Bounds on the magnetization curve of the spin-1/2 Heisenberg antiferromagnet on the stacked Cairo pentagonal lattice, J = (1/2, 1/2, 1, 1)

Spins 1/2 sit on the infinite stacked Cairo pentagonal lattice (identical layers directly above each other). Its 3D cell has six sites (A1, A2, B1 to B4), and B2(0,−1,0) is B2 shifted by (0,−1,0) cells. Each cell's 16 bonds form four symmetry classes:
class 1, J₁ = 1/2: A1–B1, A1–B2(0,−1,0), A1–B3, A1–B4, A2–B1(1,0,0), A2–B2, A2–B3, A2–B4(1,1,0) (in a layer, making sheets)
class 2, J₂ = 1/2: B1–B2, B3–B4(1,0,0) (in a layer, making dimers)
class 3, J₃ = 1: A1–A1(0,0,1), A2–A2(0,0,1) (between layers, making chains)
class 4, J₄ = 1: B1–B1(0,0,1), B2–B2(0,0,1), B3–B3(0,0,1), B4–B4(0,0,1) (between layers, making chains)
H = Σ J Sᵢ·Sⱼ − h Σ Sᶻᵢ counts each bond once, with ħ = 1. Bound the ground-state energy per site e at every h ≥ 0, and the field h* at which all spins become polarized.

Decimal bounds and ranges are rounded outwards (lower ends down, upper ends up), the cone's coefficient of sin²θ up and its highest h down. Gaps and the trial energy's size come from the rounded bounds.

Let c₁, c₂, c₃, c₄ be the mean of ⟨S·S⟩ over each class, and m that of ⟨Sᶻ⟩, which by site letter is m = (1/3)m(A) + (2/3)m(B). Then e = (2/3)c₁ + (1/6)c₂ + (1/3)c₃ + (2/3)c₄ − hm. A piece with total spin T has Tᶻ ≤ T, so any rising line under its levels, plotted against T, is an operator inequality in Tᶻ. Averaged over the piece's symmetry copies, it holds for these means in any state. S₁, S₂, … are a piece's spins as listed, and a sum of spins shares its letter with its quantum number.

The bond A1–B1 has levels −3/4, 1/4 at T = 0, 1, so c₁ ≥ max[−3/4, m(A) + m(B) − 3/4].
The bond B1–B2 likewise gives c₂ ≥ max[−3/4, 2m(B) − 3/4].
The bond A1–A1(0,0,1) likewise gives c₃ ≥ max[−3/4, 2m(A) − 3/4].
The bond B1–B1(0,0,1) likewise gives c₄ ≥ max[−3/4, 2m(B) − 3/4].
(a) On the four-arm star {B1, A1, A2(−1,0,0), B1(0,0,1), B1(0,0,−1)}, K = S₂+S₃+S₄+S₅ and T = S₁+K give S₁·K = (1/2)T(T+1) − (1/2)K(K+1) − 3/8. Its lowest level for each T is −1, −3/2, 1 at T = 1/2, 3/2, 5/2, and Tᶻ averages to 2m(A) + 3m(B). So
  2c₁ + 2c₄ ≥ max[−3/2, 5m(A) + (15/2)m(B) − 21/4].
(b) On the square {A1, B1(0,0,1), B1, A1(0,0,1)} (opposite corners first), K = S₁+S₂, L = S₃+S₄ and T = K+L give K·L = (1/2)T(T+1) − (1/2)L(L+1) − (1/2)K(K+1). Its lowest level for each T is −2, −1, 1 at T = 0, 1, 2, and Tᶻ averages to 2m(A) + 2m(B). So
  2c₁ + c₃ + c₄ ≥ max[−2, 2m(A) + 2m(B) − 2, 4m(A) + 4m(B) − 3].
(c) On the five-arm star {B1, A1, B2, A2(−1,0,0), B1(0,0,1), B1(0,0,−1)}, K = S₂+…+S₆ and T = S₁+K give S₁·K = (1/2)T(T+1) − (1/2)K(K+1) − 3/8. Its lowest level for each T is −3/4, −5/4, −7/4, 5/4 at T = 0, 1, 2, 3, and Tᶻ averages to 2m(A) + 4m(B). So
  2c₁ + c₂ + 2c₄ ≥ max[−7/4, 6m(A) + 12m(B) − 31/4].
(d) The four-arm star {A1, B1, B3, A1(0,0,1), A1(0,0,−1)} has the levels of (a), and Tᶻ averages to 3m(A) + 2m(B). So
  2c₁ + 2c₃ ≥ max[−3/2, (15/2)m(A) + 5m(B) − 21/4].

Minimizing e under these, with c₁ ≤ 1/4, c₂ ≤ 1/4, c₃ ≤ 1/4, c₄ ≤ 1/4, |m(A)| ≤ 1/2 and |m(B)| ≤ 1/2, gives a broken line:
h | optimal c₁, c₂, c₃, c₄ | optimal m(A), m(B) | e ≥
0 to 2/3 | 0, −1/4, −3/4, −3/4 | 0, 0 | −19/24
2/3 to 1 | −1/4, −1/4, −1/2, −1/2 | 1/8, 1/8 | −17/24 − (1/8)h
1 to 2 | −1/4, −5/12, −1/2, −5/12 | 1/8, 1/6 | −49/72 − (11/72)h
2 to 3 | −1/4, −5/12, −1/12, −5/12 | 1/3, 1/6 | −13/24 − (2/9)h
3 to 17/5 | −1/4, 0, −1/2, 0 | 1/8, 3/8 | −1/3 − (7/24)h
17/5 to 4 | −1/6, 1/4, −7/12, 1/4 | 1/12, 1/2 | −7/72 − (13/36)h
above 4 | 1/4, 1/4, 1/4, 1/4 | 1/2, 1/2 | 11/24 − (1/2)h
As e is concave in h, and its slope is at least −1/2, only the corners need proof, each by a positive combination of the inequalities. For example:
  h = 0: e = (1/3)c₃ + (1/3)(c₁ + c₄) + (1/6)(2c₁ + c₂ + 2c₄) ≥ −1/4 − 1/4 − 7/24 = −19/24
  h = 2: e = (1/9)(c₂ − 2m(B)) + (1/18)(c₃ − 2m(A)) + (5/18)(c₄ − 2m(B)) + (5/18)(2c₁ + c₃ + c₄ − 2m(A) − 2m(B)) + (1/18)(2c₁ + c₂ + 2c₄) ≥ −1/12 − 1/24 − 5/24 − 5/9 − 7/72 = −71/72
  h = 4: e = (1/3)(−m(B)) + (2/3)(c₁ − m(A) − m(B)) + (1/6)(c₂ − 2m(B)) + (1/3)(c₃ − 2m(A)) + (2/3)(c₄ − 2m(B)) ≥ −1/6 − 1/2 − 1/8 − 1/4 − 1/2 = −37/24

Trial states give upper bounds. In the cone state the spins have azimuth 0° at A1, 90° at A2, 135° at B1, 315° at B2, 225° at B3, 225° at B4, advancing by 180°, 180° and 180° per cell along the axes, and one polar angle θ. So e ≤ −0.4095 sin²θ + (11/24) cos²θ − (1/2)h cos θ, which is least at cos θ ≈ 0.2881 h, up to 1.
State 1 has all spins up: c₁ = 1/4, c₂ = 1/4, c₃ = 1/4, c₄ = 1/4 and m = 1/2, so e ≤ 11/24 − (1/2)h.

The pieces are added one at a time below. Gaps are relative to 0.409, the size of the trial energy at h = 0. The last column is what the inequalities allow once e is at most the trial energy, before that is rounded.
h | e ≥ from bonds | with (a) | with (b) | with (c) | with (d) | e ≤ | gap | m over its saturated value
0 | −1.375 | −0.875 | −0.875 | −0.792 | −0.792 | −0.409 (cone) | 94% | ≤ 0.54
1 | −1.375 | −0.959 | −0.917 | −0.875 | −0.834 | −0.481 (cone) | 86% | ≤ 0.71
2 | −1.375 | −1.125 | −1.000 | −0.987 | −0.987 | −0.697 (cone) | 71% | ≤ 0.85
3 | −1.375 | −1.292 | −1.209 | −1.209 | −1.209 | −1.057 (cone) | 37% | 0.22 to 0.97

Above h = 4 the lower bound equals the polarized state's energy, so h* ≤ 4. The cone is lower than that state up to h = 3.471. Small tilts εu, with u = 2, 2, −1, −1, −1, −1 on A1, A2, B1, B2, B3, B4 and reversed with each step along the third axis, do better. As Σ(uᵢ − uⱼ)² is 72, 0, 32 and 16 by class, they change a cell's energy by ε²/2 times hΣSᵢuᵢ² − ΣJSᵢSⱼ(uᵢ − uⱼ)² = 6h − 21, which is negative for h < 7/2. So 3.500 ≤ h* ≤ 4.000.